Raising a lower bound with batches of operators: 7 electrons in 6 orbitals of nitrogen difluoride with its N–F3 bond stretched to 2.40 Å

Nitrogen difluoride (F₂N, SMILES F[N]F, with its heavy atoms numbered from the left), with its N–F3 bond stretched from 1.33 to 2.40 Å. Bond lengths in Å: F1–N 1.33. We keep 7 electrons in 6 atom-centred combinations of ROHF/cc-pVDZ orbitals of the doublet, and freeze the other 18. They are 1 = sp(F1→N), 2 = sp(N→F1), 3 = p(N→F3), 4 = p(F3→N), 5 = s(N), 6 = pz(N).

Let a_p and b_p remove an up and a down electron from orbital p, and E_pq = a_p†a_q + b_p†b_q. Then H = Σ h_pq E_pq + ½ Σ (pq|rs) (E_pq E_rs − δ_qr E_ps) is defined by these rounded integrals, with h_pq = h_qp and (pq|rs) = (qp|rs) = (rs|pq). Any others are set to zero. That can drop small repulsion integrals, apart from their mean field, which we add to h. With that and the rounding, this H is only a model of the active space. Energies are in millihartree.
h11 = −3524, h22 = −3956, h33 = −3629, h44 = −2223, h55 = −4002, h66 = −3667, h12 = −525, h13 = −7, h14 = 1, h15 = −172, h23 = −23, h24 = 1, h25 = −233, h34 = 18, h35 = −74, h45 = −20
(11|11) = 1138, (11|22) = 550, (11|33) = 440, (11|44) = 197, (11|55) = 376, (11|66) = 449, (22|22) = 877, (22|33) = 681, (22|44) = 231, (22|55) = 677, (22|66) = 701, (33|33) = 696, (33|44) = 254, (33|55) = 667, (33|66) = 640, (44|44) = 855, (44|55) = 234, (44|66) = 229, (55|55) = 761, (55|66) = 687, (66|66) = 728
(12|12) = 18, (13|13) = 4, (15|15) = 7, (16|16) = 4, (23|23) = 48, (25|25) = 87, (26|26) = 50, (34|34) = 4, (35|35) = 124, (36|36) = 35, (56|56) = 130
(11|12) = 17, (11|13) = −3, (11|14) = −3, (11|15) = −49, (11|23) = 3, (11|25) = 77, (11|34) = −18, (11|35) = −6, (22|12) = 33, (22|14) = −2, (22|15) = 12, (22|23) = 4, (22|25) = 68, (22|34) = −16, (33|12) = 5, (33|15) = 11, (33|23) = 6, (33|25) = 17, (33|34) = −12, (33|35) = 21, (44|14) = 3, (44|15) = 3, (44|23) = 7, (44|25) = −4, (44|34) = −4, (44|35) = 38, (44|45) = −9, (55|12) = −7, (55|13) = 3, (55|15) = 26, (55|23) = −11, (55|25) = −54, (55|34) = −13, (55|35) = −15, (66|12) = 5, (66|15) = 11, (66|25) = 20, (66|34) = −14, (66|35) = 3
(12|25) = 20, (12|35) = −2, (13|23) = −2, (15|25) = −13, (16|26) = −2, (23|24) = −2, (23|25) = 3, (23|35) = 31, (25|34) = −2, (25|35) = −8, (26|36) = 3, (26|56) = 34, (34|35) = 5, (35|45) = −3, (36|56) = 7

E₀ is the lowest energy of this finite-basis H for 7 electrons with total spin 1/2. ⟨H⟩ is linear in the moments γ_pq = ⟨E_pq⟩ and Γ(pq|rs) = ⟨E_pq E_rs⟩ − δ_qr γ_ps, the spin-free one- and two-electron reduced density matrices (RDMs). As H is real, we can take the state to be real, with γ_pq = γ_qp and Γ(pq|rs) = Γ(rs|pq) = Γ(qp|sr). Minimizing ⟨H⟩ over all values of the moments that meet a chosen set of necessary conditions is a semidefinite program, and gives a lower bound (the variational 2-RDM method, or bootstrap).

Our operators are the excitations E_pq, the triplet excitations M_pq = √6 b_p†a_q, the singlet pairs S_pq = b_q a_p + b_p a_q, the triplet pairs T_pq = √6 a_q a_p, the hole pairs S† and T†, and c_p = √2 a_p and c†. The square roots only clear fractions. Averaging a state over all directions of its spin leaves γ and Γ unchanged, so we always do so, for trial states too. Then γ and Γ determine the averages of our operators' products.

The N-representability conditions that we impose are:
- Sum rules, two for the number of electrons and one for the total spin: Σ γ_pp = 7, Σ_r Γ(pq|rr) = 6γ_pq and Σ Γ(pq|qp) = −12.
- Box bounds: 0 ≤ γ_pp ≤ 2, 0 ≤ Γ(pp|qq) ≤ 4, and any other γ is within ±1 and Γ within ±2.
- ⟨A†A⟩ ≥ 0 for each single operator A above.
- The square O†O has ⟨O†O⟩ ≥ 0 for every real combination O of the operators in a chosen basis, so that their moment matrix ⟨A†B⟩ is positive semidefinite. It has a block for each type of operator, and the constant 1 counts as type E. Complete blocks give the P (S, T), Q (S†, T†) and G (E, M) conditions.

This H is small enough to diagonalize, so we do that first. To make a trial state, we take the main kets of the exact lowest state, and optimize and round their amplitudes. This trial state, which we don't normalize, gives an upper bound. In its kets, pq creates the singlet pair a_p†b_q† + a_q†b_p†, pp creates a_p†b_p†, and a lone p creates a_p†.
ψ = 50|11 34 55 6⟩ + 44|12 34 55 6⟩ + 23|22 34 55 6⟩ + 19|11 36 55 4⟩ + 16|12 36 55 4⟩ + 15|11 44 55 6⟩ + 14|12 44 55 6⟩ + 9|22 36 55 4⟩ + 9|22 44 55 6⟩ + 7|11 33 55 6⟩ + 5|12 33 55 6⟩ − 4|11 33 45 6⟩ − 3|11 22 34 6⟩ − 3|12 33 45 6⟩ + 2|11 26 34 5⟩ − 2|11 33 44 6⟩ − 2|11 33 56 4⟩ + 2|22 33 55 6⟩ − |12 33 44 6⟩ − |12 33 56 4⟩ − |12 35 44 6⟩ + |14 22 35 6⟩ − |22 33 45 6⟩ + |22 34 56 1⟩ + |26 34 55 1⟩
Its energy is U ≈ −15881.875. The orbitals hold 1.29, 0.72, 0.95, 1.05, 1.99 and 1.00 electrons. By the gap we mean U minus the lower bound, and by a gain or loss a rise or fall of the lower bound. We also solve with complete blocks beforehand, and use that bound and E₀ to judge our progress and decide when to stop.

We start from 36 operators, and add 19 by a quick search that, after each solve, takes the candidate with the highest estimated gain per operator. That gives this basis:
Complete blocks: S, T
Block S†: all but S13†, S14†, S16†, S23†, S24†, S26†, S36†, S46† and S56†
Block T†: T12†, T15†, T34†, T45†
Block c†: c1†, c2†, c5†
The bound is then −16177.1.

For a large molecule, one solve for each operator is too slow, so here we add batches of up to 6. A candidate is an operator or small group that would give its block a negative eigenvalue at the minimizer, and its square is that of the lowest eigenvector. In each round we shortlist up to 80 candidates, by cheap estimates that use ψ. Choices are made before rounding, and ties or very near ties are broken arbitrarily. Gains, losses and computed bounds follow from the rounded gaps, so a very small gain or loss shows as zero. Moments, matrix entries, weights and other diagnostics are each rounded from unrounded values, so they can disagree in the last digits, or show as zero when small. Numbers are computed in floating point unless they are called proved. Proved bounds are rounded outwards, and the windows between them come from the printed numbers. By the minimizer we mean the optimal moments, taken near their analytic centre if they aren't unique.

If a square averages to −v at the minimizer, forcing it up to zero should raise the bound by about kv²/2, where k is its stiffness. A new operator often gains more than that, since it allows other squares too. One extra solve gives the stiffness of every square: 1/k = gᵀ(∇²Φ)⁻¹g, where g is the gradient of that average with respect to the independent moments, and Φ = −μ Σ log det is the interior-point solver's barrier, summed over the blocks and scalar inequalities, at the central path's point with μ = gap/200.

Candidates can overlap, if they push the minimizer the same way. With C_ij = g_iᵀ(∇²Φ)⁻¹g_j, the overlap of two is C_ij/√(C_ii C_jj), and a batch's joint estimate is the maximum of w·v − wᵀCw/2 over weights w ≥ 0. We fill batches in several ways: by violation per operator, by estimate per operator, by whatever adds most to the joint estimate per operator, and by estimate within each of the two most promising blocks, if that gives a full batch that is new. To offset the factors √6, we divide the violations in blocks M, T and T† by 3 before comparing them. We then solve again for each batch and keep the best. The gains of single candidates and pairs are shown only for comparison, and the pairs are mostly those with the lowest and highest overlaps.

The dual solution is a certificate: it writes ⟨H⟩ as the bound plus nonnegative terms, such as weighted squares. A term's slack is its value in ψ, so the slacks add up to the gap and show where the bound, or ψ, falls short. In a tight certificate, an operator's square can therefore have a large weight only if the operator nearly annihilates ψ. A certificate's split into squares isn't unique, so squares that we quote in different places can come from different splits.

Round 1. The gap is 295.2.
The off-diagonal moments that lower the minimizer's energy most, relative to ψ, are γ25 = 0.12 (0.00 in ψ; coefficient −466 in ⟨H⟩, counting every term with this moment), Γ(25|55) = 0.25 (0.00 in ψ; coefficient −108 in ⟨H⟩) and Γ(35|35) = −0.23 (−0.01 in ψ; coefficient 124 in ⟨H⟩).
The candidates in any of the batches:
add | lowest eigenvector of the enlarged matrix | eigenvalue −v | eigenvector's square in ψ | k | kv²/2 | gain
E13, E44, E66 | 0.6 E66 − 0.6 E13 − 0.5 E44 | −1.1 | 0.14 | 30 | 18 | 11.1
M11, M21 | 0.8 M21 + 0.6 M11 | −0.48 | 0.19 | 190 | 22 | 19.7
M12, M22 | 0.9 M12 + 0.4 M22 | −0.48 | 0.015 | 160 | 18 | 21.6
M15, M25 | 0.8 M15 + 0.6 M25 | −0.60 | 0.091 | 38 | 6.8 | 10.4
S13† | 0.6 S13† + 0.5 S33† + 0.4 S35† + 0.3 S15† + … | −0.93 | 0.19 | 19 | 8.2 | 12.1
S14† | 0.7 S14† − 0.5 S11† − 0.3 S12† + 0.2 S34† + … | −0.89 | 0.24 | 14 | 5.5 | 5.5
S23† | 0.7 S23† + 0.4 S33† + 0.4 S35† + 0.3 S22† + … | −1.0 | 0.31 | 28 | 14 | 27.3
S24† | 0.6 S24† − 0.4 S11† − 0.4 S12† − 0.3 S22† + … | −1.1 | 0.30 | 7.4 | 4.5 | 3.6
T13† | 0.7 T45† + 0.5 T13† − 0.5 T15† + 0.2 T34† + … | −1.4 | 0.39 | 4.0 | 3.9 | 2.7
T14† | 0.7 T14† + 0.5 T34† + 0.4 T45† − 0.2 T15† + … | −1.5 | 0.60 | 8.6 | 10 | 11.0
T23† | 0.6 T23† − 0.6 T12† + 0.4 T45† − 0.4 T15† + … | −1.4 | 0.69 | 9.2 | 9.0 | 8.5
T24† | 0.7 T34† + 0.5 T24† + 0.4 T45† − 0.3 T15† + … | −0.88 | 0.57 | 4.9 | 1.9 | 3.1
T25† | 0.7 T25† − 0.5 T34† + 0.3 T12† + 0.3 T45† + … | −0.54 | 0.057 | 14 | 2.0 | 3.9
T35† | 0.7 T35† + 0.6 T45† − 0.3 T15† − 0.2 T34† + … | −1.9 | 0.02 | 6.5 | 12 | 8.2
Some pairs of them:
one | other | overlap | gain from both
E13, E44, E66 | S23† | −0.26 | 37.5
M15, M25 | S14† | 0.01 | 15.8
S14† | S24† | 0.58 | 10.0
T14† | T24† | 0.74 | 31.4
The batches:
filled by | candidates | sum of estimates | joint estimate | gain
most violated | S24†; S23†; S13†; S14†; T35†; T14† | 54.2 | 39 | 70.2
highest estimates | S23†; T35†; M11, M21; T14†; T23† | 67.0 | 56 | 79.8
best joint estimate | S23†; M11, M21; E13, E44, E66 | 54 | 68 | 58.2
block M only | M11, M21; M12, M22; M15, M25 | 46.8 | 28 | 30.4
block T† only | T35†; T14†; T23†; T13†; T25†; T24† | 38.8 | 27 | 64.0
We keep M11, M21, S23†, T14†, T23† and T35†. The operator M21 + 1.4 M11 puts an electron into the bonding combination of sp(N→F1) and sp(F1→N), φ2 + 1.4φ1 (where φ_p is orbital p), which already holds 1.97 electrons. So its square averages to only 0.12 in ψ, against 2.2 for M21 alone. The new certificate has M21 in the square of M21 + 0.88 M11, with weight 43.

Round 2. The gap is 215.4.
Terms with most slack, taking at most one from each block: the square of T14† + 0.1 T34† − 0.07 T23† − 0.06 T12† + … with weight 49 has 46; the square of S26 + 0.7 S56 + 0.17 S36 + 0.04 S16 + … with weight 46 has 38; the square of T14 − 0.53 T24 + 0.22 T23 − 0.13 T13 + … with weight 27 has 23.
Off the diagonal, the energy is lowered most by γ25 = 0.10 (0.00 in ψ; coefficient −466 in ⟨H⟩), Γ(35|35) = −0.38 (−0.01 in ψ; coefficient 124 in ⟨H⟩) and Γ(26|65) = −0.63 (−0.03 in ψ; coefficient 68 in ⟨H⟩).
The candidates in any of the batches:
add | eigenvector | −v | in ψ | k | kv²/2 | gain
E22, E44 | 0.7 E44 − 0.7 E22 | −0.46 | 0.27 | 85 | 9.0 | 5.7
E46, E56 | 0.7 E46 − 0.7 E56 | −1.1 | 0.60 | 3.9 | 2.4 | 0.6
M15, M25, M66 | 0.7 M15 − 0.5 M66 + 0.5 M25 − 0.1 M21 + … | −2.0 | 0.94 | 7.4 | 15 | 18.0
M24 | 0.7 M24 + 0.6 M21 + 0.4 M11 | −1.7 | 1.0 | 2.8 | 4.0 | 3.5
M42 | 0.7 M42 + 0.5 M11 + 0.5 M21 | −0.69 | 0.52 | 7.9 | 1.9 | 1.7
M51 | 0.7 M51 + 0.5 M11 + 0.4 M21 | −0.21 | 0.015 | 270 | 6.0 | 8.0
S13† | 0.7 S13† + 0.5 S23† − 0.3 S25† + 0.2 S35† + … | −0.85 | 0.011 | 17 | 6.1 | 6.4
S14† | 0.7 S14† − 0.5 S11† − 0.4 S12† + 0.2 S34† + … | −1.0 | 0.21 | 12 | 6.0 | 8.8
S24† | 0.6 S24† − 0.5 S12† − 0.4 S22† − 0.3 S11† + … | −0.91 | 0.29 | 7.0 | 2.9 | 3.4
T24† | 0.6 T12† + 0.6 T14† + 0.5 T24† + 0.1 T15† + … | −1.0 | 0.03 | 7.8 | 3.9 | 16.9
Some pairs of them:
one | other | overlap | gain from both
E22, E44 | S24† | −0.01 | 9.3
E22, E44 | T24† | −0.16 | 30.2
M24 | M42 | 0.76 | 3.6
M24 | S24† | 0.81 | 4.7
The batches:
filled by | candidates | sum of estimates | joint estimate | gain
most violated | S14†; S24†; S13†; M24; E46, E56 | 21.4 | 12 | 18.4
highest estimates | S13†; M51; S14†; M15, M25, M66 | 33.1 | 29 | 39.8
best joint estimate | S13†; M51; E22, E44; T24†; S14† | 31.0 | 30 | 53.4
block M only | M51; M15, M25, M66; M24; M42 | 26.9 | 24 | 27.6
We keep E22, E44, M51, S13†, S14† and T24†. The new certificate has E44 in the square of E22 − 0.97 E44, with weight 23.

Round 3. The gap is 162.0.
The candidates in any of the batches:
add | eigenvector | −v | in ψ | k | kv²/2 | gain
1 | 0.8 E44 − 0.5 E22 − 0.4 | −0.072 | 0.12 | 3900 | 10 | 5.7
E11, E21, E55 | 0.5 E11 − 0.5 E55 − 0.5 E22 + 0.4 E44 + … | −0.36 | 0.089 | 310 | 20 | 29.1
E12 | 0.7 E44 − 0.6 E22 − 0.4 E12 | −0.18 | 0.045 | 800 | 13 | 8.3
E46, E56 | 0.7 E56 − 0.7 E46 | −0.86 | 0.55 | 3.2 | 1.2 | 0.1
E66 | 0.8 E44 − 0.5 E66 − 0.3 E22 | −0.65 | 0.084 | 49 | 10 | 10.1
S16†, S26†, S56† | 0.7 S56† + 0.5 S16† + 0.5 S26† | −1.2 | 0.01 | 160 | 115 | 35.5
S16†, S56† | 0.8 S56† + 0.7 S16† | −0.79 | 0.18 | 110 | 34 | 10.9
S24† | 0.8 S14† + 0.6 S24† + 0.2 S45† + 0.1 S34† + … | −0.42 | 0.039 | 72 | 6.4 | 15.6
Some pairs of them:
one | other | overlap | gain from both
1 | E12 | 0.54 | 8.6
E11, E21, E55 | S16†, S56† | 0.08 | 40.6
E11, E21, E55 | S24† | 0.17 | 35.2
E12 | S24† | −0.50 | 35.3
The batches:
filled by | candidates | sum of estimates | joint estimate | gain
most violated | E66; E46, E56; S24†; S16†, S56† | 51.6 | 58 | 31.4
highest estimates | S16†, S26†, S56†; E12; E66; 1 | 148 | 154 | 53.0
best joint estimate | S16†, S26†, S56†; E12; S24†; E66 | 144.4 | 187 | 78.2
block E only | E12; E66; 1; E11, E21, E55 | 53 | 46 | 67.2
We keep E12, E66, S16†, S24†, S26† and S56†. To see why E44 and E12 go together, note that E44|11 34 55 6⟩ = 0.5 E12|12 34 55 6⟩. These kets have amplitudes 50 and 44 in ψ, so they cancel in E44 − 0.57 E12. Its square averages to 0.47 in ψ, against 1.2 for E44 alone. The new certificate has E12 in the square of E44 − 0.69 E22 − 0.56 E12 − 0.1 E66, with weight 67, and its cross terms with E12 supply 52 of the coefficient 66 of Γ(12|22) in ⟨H⟩.

Round 4. The gap is 83.8.
Terms with most slack: the square of S12 − 0.85 S11 + 0.81 S15 − 0.71 S25 + … with weight 48 has 8; the square of T14† + 0.52 T24† + 0.27 T45† − 0.16 T12† + … with weight 47 has 6.
The candidates in any of the batches:
add | eigenvector | −v | in ψ | k | kv²/2 | gain
E11 | 0.6 E12 − 0.5 E44 + 0.4 E22 − 0.4 E11 + … | −0.13 | 0.046 | 850 | 7.2 | 10.9
E33 | 0.6 E44 − 0.5 E22 − 0.4 E33 − 0.3 E12 + … | −0.20 | 0.090 | 110 | 2.2 | 6.3
E36, E46 | 0.7 E36 + 0.7 E46 | −0.52 | 0.34 | 7.7 | 1.0 | 1.4
E43 | 0.8 E44 − 0.4 E22 − 0.3 E66 − 0.2 E43 + … | −0.042 | 0.017 | 1400 | 1.2 | 2.2
E51 | 0.7 E51 − 0.6 E44 + 0.3 E22 + 0.2 E12 + … | −0.094 | 0.026 | 240 | 1.1 | 2.2
E52 | 0.5 E44 − 0.5 E12 − 0.5 E52 − 0.5 E22 + … | −0.11 | 0.020 | 280 | 1.7 | 3.3
E53 | 0.7 E53 + 0.5 E66 − 0.4 E12 − 0.3 E22 + … | −0.66 | 0.016 | 10 | 2.2 | 2.7
M12 | 0.9 M12 − 0.3 M11 + 0.06 M21 + … | −0.24 | 0.024 | 180 | 5.2 | 6.5
M15, M22, M25 | 0.6 M15 − 0.6 M22 + 0.5 M25 − 0.3 M11 + … | −0.64 | 0.057 | 30 | 6.1 | 11.0
M22 | 0.7 M22 + 0.5 M11 − 0.4 M51 − 0.09 M21 | −0.22 | 0.030 | 75 | 1.8 | 3.2
M32 | 0.9 M51 + 0.4 M32 − 0.1 M21 + 0.05 M11 | −0.37 | 0.18 | 29 | 2.0 | 3.9
M43 | 0.7 M43 − 0.5 M11 − 0.5 M21 − 0.2 M51 | −0.083 | 0.17 | 38 | 0.1 | 0.3
M55 | 0.7 M55 + 0.5 M51 + 0.4 M21 + 0.4 M11 | −0.28 | 0.027 | 39 | 1.5 | 4.6
S36† | 0.7 S36† + 0.7 S56† + 0.1 S26† + 0.07 S16† | −0.43 | 0.051 | 95 | 8.8 | 4.9
S46† | 0.7 S46† − 0.5 S26† − 0.5 S16† − 0.2 S56† | −0.39 | 0.61 | 3.0 | 0.2 | 0.2
T13† | 0.7 T13† + 0.5 T23† − 0.3 T15† − 0.3 T35† + … | −1.4 | 0.04 | 6.2 | 6.1 | 9.7
Some pairs of them:
one | other | overlap | gain from both
E33 | M15, M22, M25 | 0.51 | 11.6
E51 | E52 | −0.38 | 9.6
E53 | M32 | 0.65 | 4.1
M15, M22, M25 | M55 | 0.59 | 14.2
The batches:
filled by | candidates | sum of estimates | joint estimate | gain
most violated | E53; T13†; S36†; S46†; E36, E46 | 18.3 | 18 | 18.6
highest estimates | S36†; E11; T13†; M12; E33; E53 | 31.7 | 27 | 34.0
best joint estimate | S36†; T13†; E11; M22; M43; E53 | 26.2 | 31 | 31.6
block E only | E11; E33; E53; E52; E43; E51 | 15.6 | 16 | 28.5
block M only | M12; M15, M22, M25; M32; M55 | 14.8 | 12 | 21.7
We keep E11, E33, E53, M12, S36† and T13†. The operator E11 − 1.4 E12 takes an electron from the antibonding combination of sp(F1→N) and sp(N→F1), φ1 − 1.4φ2, which holds only 0.03 electrons. So its square averages to only 0.13 in ψ, against 2.0 for E11 alone. The new certificate has E11 in the square of E12 − 0.74 E11 − 0.58 E44 + 0.49 E22 + …, with weight 78.

Round 5. The gap is 49.8.
Terms with most slack: the square of E12 − 0.74 E11 − 0.6 E44 + 0.49 E22 + … with weight 78 has 5; the square of S44 + 0.8 S23 − 0.49 S34 − 0.38 S12 + … with weight 26 has 5.
Off the diagonal, the energy is lowered most by Γ(26|62) = −0.61 (−0.38 in ψ; coefficient 50 in ⟨H⟩), γ25 = 0.022 (−0.001 in ψ; coefficient −466 in ⟨H⟩), Γ(35|35) = −0.08 (−0.01 in ψ; coefficient 124 in ⟨H⟩) and Γ(23|32) = −0.48 (−0.34 in ψ; coefficient 48 in ⟨H⟩).
The candidates in any of the batches:
add | eigenvector | −v | in ψ | k | kv²/2 | gain
E16, E26, E46 | 0.6 E46 − 0.6 E26 − 0.6 E16 | −0.62 | 0.43 | 1.9 | 0.4 | 0.1
E21 | 0.5 E11 − 0.4 E22 − 0.4 E53 + 0.3 E21 + … | −0.031 | 0.013 | 680 | 0.3 | 2.3
E23 | 0.7 E53 + 0.5 E44 − 0.3 E66 + 0.3 E23 + … | −0.044 | 0.060 | 280 | 0.3 | 0.7
E25 | 0.7 E12 − 0.5 E11 − 0.4 E44 − 0.08 E25 + … | −0.0089 | 0.038 | 12000 | 0.5 | 1.0
E43 | 0.6 E44 + 0.4 E11 − 0.4 E33 − 0.2 E43 + … | −0.060 | 0.029 | 410 | 0.7 | 0.8
E51 | 0.7 E51 + 0.6 E66 − 0.3 E44 − 0.1 E22 + … | −0.19 | 0.010 | 99 | 1.8 | 3.1
E52 | 0.6 E52 + 0.6 E53 − 0.2 E66 + 0.2 E44 + … | −0.11 | 0.013 | 46 | 0.3 | 0.5
M15 | 0.9 M12 − 0.4 M11 + 0.3 M51 − 0.1 M15 + … | −0.025 | 0.029 | 1200 | 0.4 | 0.8
M31 | 0.9 M51 + 0.4 M11 + 0.2 M21 + 0.1 M31 + … | −0.028 | 0.028 | 480 | 0.2 | 0.6
M33 | 0.6 M12 − 0.6 M11 − 0.5 M51 − 0.1 M33 + … | −0.045 | 0.051 | 790 | 0.8 | 2.2
M43 | 0.7 M43 + 0.5 M12 − 0.4 M11 − 0.2 M21 + … | −0.18 | 0.17 | 17 | 0.3 | 0.3
M55 | 0.7 M55 + 0.6 M12 + 0.3 M21 + 0.2 M51 + … | −0.13 | 0.014 | 26 | 0.2 | 0.6
M66 | 0.6 M51 + 0.6 M11 − 0.4 M12 + 0.2 M66 + … | −0.12 | 0.11 | 240 | 1.7 | 4.8
S46† | 0.6 S46† − 0.5 S16† − 0.4 S26† + 0.4 S36† + … | −0.68 | 0.31 | 3.3 | 0.8 | 2.2
T25† | 0.7 T25† − 0.5 T45† − 0.3 T35† − 0.3 T14† + … | −0.53 | 0.028 | 5.3 | 0.7 | 1.9
Some pairs of them:
one | other | overlap | gain from both
E16, E26, E46 | S46† | 0.89 | 2.2
E21 | M33 | 0.00 | 4.7
E25 | M55 | −0.35 | 1.8
E52 | T25† | 0.57 | 2.2
The batches:
filled by | candidates | sum of estimates | joint estimate | gain
most violated | S46†; E16, E26, E46; E51; T25† | 3.7 | 2.9 | 7.9
highest estimates | E51; M66; M33; S46†; T25†; E43 | 6.5 | 6.1 | 13.4
best joint estimate | E51; M66; E43; M33; S46†; E52 | 6.1 | 6.3 | 13.0
block E only | E51; E43; E25; E21; E23; E52 | 3.9 | 3.7 | 10.1
block M only | M66; M33; M15; M43; M55; M31 | 3.6 | 3.3 | 9.4
We keep E43, E51, M33, M66, S46† and T25†.

Round 6. The gap is 36.4.
Terms with most slack: the square of E12 − 0.67 E11 − 0.65 E44 + 0.58 E22 + … with weight 77 has 4.4; the square of S12 − 0.77 S11 − 0.5 S44 − 0.33 S22 + … with weight 62 has 3.4.
The candidates in any of the batches:
add | eigenvector | −v | in ψ | k | kv²/2 | gain
E21 | 0.4 E51 − 0.4 E22 + 0.4 E11 + 0.3 E21 + … | −0.037 | 0.010 | 1500 | 1.0 | 3.2
E23 | 0.6 E66 − 0.5 E53 − 0.5 E44 − 0.3 E23 + … | −0.064 | 0.058 | 340 | 0.7 | 2.1
E31, E32, E52, E54 | 0.6 E66 + 0.4 E54 − 0.4 E32 + 0.4 E52 + … | −0.21 | 0.013 | 110 | 2.4 | 4.3
E32 | 0.7 E66 − 0.5 E44 − 0.4 E32 − 0.3 E51 + … | −0.064 | 0.048 | 180 | 0.4 | 0.8
E45 | 0.6 E66 − 0.4 E53 − 0.4 E12 + 0.2 E45 + … | −0.052 | 0.054 | 350 | 0.5 | 1.1
E52 | 0.7 E52 + 0.6 E66 − 0.4 E44 − 0.3 E33 + … | −0.10 | 0.004 | 100 | 0.5 | 1.5
E54 | 0.7 E54 + 0.6 E66 − 0.4 E33 − 0.2 E22 + … | −0.11 | 0.019 | 87 | 0.5 | 1.2
M15 | 0.8 M12 − 0.4 M11 + 0.3 M51 − 0.1 M15 + … | −0.027 | 0.030 | 1300 | 0.5 | 1.0
M22 | 0.8 M22 − 0.6 M21 + 0.2 M11 − 0.1 M12 + … | −0.052 | 0.010 | 330 | 0.4 | 1.2
M25 | 0.7 M12 + 0.6 M51 − 0.4 M11 + 0.1 M25 + … | −0.030 | 0.033 | 700 | 0.3 | 0.7
M31 | 0.9 M51 + 0.4 M11 + 0.3 M21 + 0.09 M31 + … | −0.014 | 0.025 | 1400 | 0.1 | 0.6
M43, M53 | 0.7 M43 + 0.6 M53 + 0.2 M33 − 0.1 M12 + … | −0.18 | 0.14 | 47 | 0.8 | 1.1
M44 | 0.5 M33 + 0.5 M44 − 0.4 M12 + 0.4 M51 + … | −0.095 | 0.23 | 39 | 0.2 | 0.8
Some pairs of them:
one | other | overlap | gain from both
E23 | E32 | 0.84 | 2.5
E23 | E45 | 0.36 | 3.1
E31, E32, E52, E54 | M44 | −0.14 | 5.2
M15 | M25 | 0.88 | 1.9
The batches:
filled by | candidates | sum of estimates | joint estimate | gain
most violated | E54; E52; E23; E32; E45; E21 | 3.6 | 2.2 | 8.3
highest estimates | E21; E23; E31, E32, E52, E54 | 4.1 | 3.2 | 7.5
best joint estimate | E21; E23; M22; M43, M53; M31 | 3.0 | 3.2 | 9.6
block M only | M15; M22; M43, M53; M25; M44 | 2.2 | 1.4 | 4.9
We keep E21, E23, M22, M31, M43 and M53. The operator E21 − 1.4 E22 takes an electron from the antibonding combination of sp(F1→N) and sp(N→F1), φ1 − 1.4φ2, which holds only 0.03 electrons. So its square averages to only 0.14 in ψ, against 1.8 for E21 alone. The new certificate has E21 in the square of E22 + 0.93 E12 − 0.71 E11 − 0.46 E21 + …, with weight 79.

Round 7. The gap is 26.81.
Terms with most slack: the square of M12 − 0.69 M51 + 0.61 M22 − 0.53 M11 + … with weight 46 has 3.0; the square of S35† − 0.88 S55† − 0.35 S15† − 0.3 S22† + … with weight 59 has 2.6.
Off the diagonal, the energy is lowered most by γ25 = 0.014 (−0.001 in ψ; coefficient −466 in ⟨H⟩), Γ(35|35) = −0.06 (−0.01 in ψ; coefficient 124 in ⟨H⟩), Γ(26|62) = −0.48 (−0.38 in ψ; coefficient 50 in ⟨H⟩) and Γ(23|32) = −0.44 (−0.34 in ψ; coefficient 48 in ⟨H⟩).
The candidates in any of the batches:
add | eigenvector | −v | in ψ | k | kv²/2 | gain
1 | 0.5 E11 + 0.4 E44 − 0.3 E66 − 0.6 + … | −0.0052 | 0.0044 | 10000 | 0.14 | 1.09
E13 | 0.5 E13 + 0.5 E23 − 0.5 E66 + 0.4 E44 + … | −0.034 | 0.017 | 130 | 0.08 | 0.30
E25 | 0.6 E51 + 0.4 E12 − 0.4 E11 − 0.08 E25 + … | −0.0084 | 0.0089 | 3400 | 0.12 | 0.61
E34 | 0.5 E44 − 0.4 E66 − 0.4 E33 + 0.1 E34 + … | −0.014 | 0.0077 | 2000 | 0.20 | 0.37
E45 | 0.6 E53 + 0.4 E44 + 0.4 E12 − 0.2 E45 + … | −0.028 | 0.028 | 980 | 0.38 | 0.95
E54 | 0.6 E54 − 0.5 E22 + 0.4 E66 − 0.3 E12 + … | −0.025 | 0.0065 | 360 | 0.11 | 0.41
E55 | 0.6 E11 + 0.4 E44 − 0.4 E66 − 0.3 E55 + … | −0.017 | 0.011 | 2700 | 0.39 | 1.09
M13 | 0.5 M22 − 0.5 M12 + 0.4 M53 + 0.1 M13 + … | −0.015 | 0.046 | 1100 | 0.12 | 0.37
M15 | 0.7 M12 + 0.5 M22 − 0.3 M21 − 0.09 M15 + … | −0.015 | 0.034 | 3600 | 0.41 | 0.68
M23 | 0.6 M22 − 0.5 M12 − 0.5 M21 − 0.07 M23 + … | −0.010 | 0.023 | 2100 | 0.11 | 0.30
M25 | 0.5 M51 + 0.5 M12 + 0.3 M22 + 0.07 M25 + … | −0.016 | 0.043 | 1500 | 0.19 | 0.39
M34 | 0.6 M34 + 0.5 M12 − 0.3 M33 + 0.3 M22 + … | −0.075 | 0.16 | 35 | 0.10 | 0.23
M44 | 0.5 M12 − 0.4 M33 − 0.4 M44 − 0.3 M51 + … | −0.11 | 0.18 | 42 | 0.25 | 0.69
M55 | 0.7 M55 + 0.4 M22 + 0.3 M12 − 0.3 M51 + … | −0.026 | 0.027 | 420 | 0.14 | 0.57
Some pairs of them:
one | other | overlap | gain from both
1 | E55 | 0.83 | 1.09
1 | M15 | −0.10 | 1.70
M15 | M25 | 0.77 | 2.02
The batches:
filled by | candidates | sum of estimates | joint estimate | gain
most violated | M44; E13; E45; E54; M34; E55 | 1.31 | 0.94 | 2.96
highest estimates | E45; E55; M15; M44; E34; M25 | 1.82 | 1.3 | 4.15
best joint estimate | E45; M15; E55; M44; M23; M55 | 1.68 | 1.4 | 3.47
block M only | M15; M44; M25; M55; M13; M23 | 1.22 | 0.85 | 3.82
block E only | E45; E55; E34; 1; E25; E54 | 1.34 | 0.77 | 3.17
We keep E34, E45, E55, M15, M25 and M44. Note that E44|12 34 55 6⟩ = 0.5 E55|12 34 55 6⟩. So this ket of ψ is annihilated by E44 − 0.5 E55. Its square averages to 0.077 in ψ, against 1.2 for E44 alone. The new certificate has E55 in the square of E44 + 0.75 E11 − 0.61 E66 − 0.29 E55 + 0.26 E53 + …, with weight 49, and its cross terms with E55 supply −7.3 of the coefficient −30 of Γ(35|55) in ⟨H⟩.

Round 8. The gap is 22.66.
Slack in each block or other part of the certificate, leaving out any that rounds to zero: single operators 0.5, E 3.1, M 4.7, S 5.9, S† 6.8, T 0.2, T† 1.5.
The candidates in any of the batches:
add | eigenvector | −v | in ψ | k | kv²/2 | gain
E13 | 0.5 E13 − 0.5 E66 + 0.5 E23 + 0.3 E44 + … | −0.024 | 0.015 | 140 | 0.04 | 0.24
E41, E42 | 0.5 E42 − 0.4 E41 + 0.4 E66 + 0.4 E51 + … | −0.033 | 0.013 | 100 | 0.05 | 0.21
E52 | 0.6 E52 − 0.5 E51 − 0.5 E66 + 0.3 E44 + … | −0.015 | 0.0072 | 210 | 0.02 | 0.14
M13 | 0.6 M12 − 0.5 M22 + 0.4 M21 − 0.1 M13 + … | −0.016 | 0.046 | 690 | 0.09 | 0.41
M23 | 0.6 M22 − 0.5 M12 − 0.4 M21 − 0.07 M23 + … | −0.010 | 0.024 | 1900 | 0.10 | 0.33
M34 | 0.6 M34 + 0.5 M51 + 0.4 M12 + 0.2 M22 + … | −0.066 | 0.11 | 52 | 0.11 | 0.25
M41 | 0.8 M51 + 0.3 M53 + 0.3 M33 + 0.1 M41 + … | −0.020 | 0.082 | 520 | 0.10 | 0.66
M52 | 0.8 M52 − 0.5 M51 − 0.3 M44 − 0.2 M33 + … | −0.045 | 0.062 | 130 | 0.13 | 0.84
M55 | 0.8 M55 + 0.3 M51 + 0.3 M33 + 0.2 M44 + … | −0.028 | 0.073 | 230 | 0.09 | 0.49
T36†, T46†, T56† | T56† + 0.2 T46† + 0.1 T36† | −0.033 | 0.019 | 190 | 0.10 | 0.17
Some pairs of them:
one | other | overlap | gain from both
E13 | E52 | −0.12 | 0.66
E52 | M23 | 0.00 | 0.45
M13 | M23 | 0.67 | 0.59
M41 | M52 | 0.44 | 1.45
The batches:
filled by | candidates | sum of estimates | joint estimate | gain
most violated | E13; M34; E41, E42; E52; M52 | 0.35 | 0.30 | 1.71
highest estimates | M52; M34; M41; M23; M13; M55 | 0.62 | 0.33 | 2.99
best joint estimate | M52; M34; M23; T36†, T46†, T56† | 0.44 | 0.43 | 1.42
We keep M13, M23, M34, M41, M52 and M55. The operator M23 + 1.4 M13 puts an electron into the bonding combination of sp(N→F1) and sp(F1→N), φ2 + 1.4φ1, which already holds 1.97 electrons. So its square averages to only 0.12 in ψ, against 1.8 for M23 alone.

With 48 operators added, the bound is −15901.55 and the gap is 19.67. We stop here to keep the program small.

Gains from completing one block: E → 2.63; M → 1.31; T† → 0.04.
Completing every block, which gives all of P, Q and G, would leave a gap of 16.11. Adding the T1 and T2 conditions as well, ⟨O†O + OO†⟩ ≥ 0 for every cubic O, would leave 6.44.

Call an orbital full if it holds over 1.5 electrons in ψ, empty if under 0.5, and otherwise half-full. This is what the bound loses when a whole class of operators is taken out of the basis, leaving aside the constant and any linear operators:
block | takes electrons from | puts them into | operators | loss
E | half-full | half-full | 10 | 81.1
E | full | half-full | 1 | 0.74
E | half-full | full | 2 | 4.29
E | full | full | 1 | 0.55
M | half-full | half-full | 13 | 13.5
M | full | half-full | 2 | 2.22
M | half-full | full | 3 | 4.03
M | full | full | 1 | 0.88
S | half-full, half-full | – | 15 | 26.9
S | full, half-full | – | 5 | 2.46
S | full, full | – | 1 | 1.22
S† | – | half-full, half-full | 15 | 228.2
S† | – | full, half-full | 5 | 37.2
S† | – | full, full | 1 | 197.7
T | half-full, half-full | – | 10 | 0.02
T | full, half-full | – | 5 | 0.01
T† | – | half-full, half-full | 6 | 5.31
T† | – | full, half-full | 4 | 5.19

The sum-of-squares certificate for the conditions that we chose, rounded to rational numbers and verified in exact arithmetic, proves E₀ ≥ −15901.55. These are some of its main squares:
weight | operator | slack
120 | S11† − 0.61 S25† + 0.26 S12† + 0.26 S55† + … | 0.5
116 | E11 − 0.71 E12 + 0.37 E21 − 0.31 E22 + … | 1.0
71 | M22 − 0.64 M21 + 0.51 M12 − 0.3 M51 + … | 2.0
71 | S12 − 0.8 S22 − 0.5 S11 + 0.09 S15 + … | 0.9
50 | M12 − 0.89 M51 − 0.4 M11 + 0.32 M52 + … | 1.6
45 | S12† + 0.88 S22† − 0.27 S25† − 0.08 S24† + … | 0.3
The operator S12† + 1.4 S11† puts an electron into the bonding combination of sp(N→F1) and sp(F1→N), φ2 + 1.4φ1, which already holds 1.97 electrons. So its square averages to only 0.076 in ψ, against 1.1 for S12† alone.

With the trial state, we have proved −15901.55 ≤ E₀ ≤ −15881.87, a window of 19.68. Our earlier diagonalization gave E₀ ≈ −15887.48, so the lower bound is off by 14.07 and the upper by 5.61.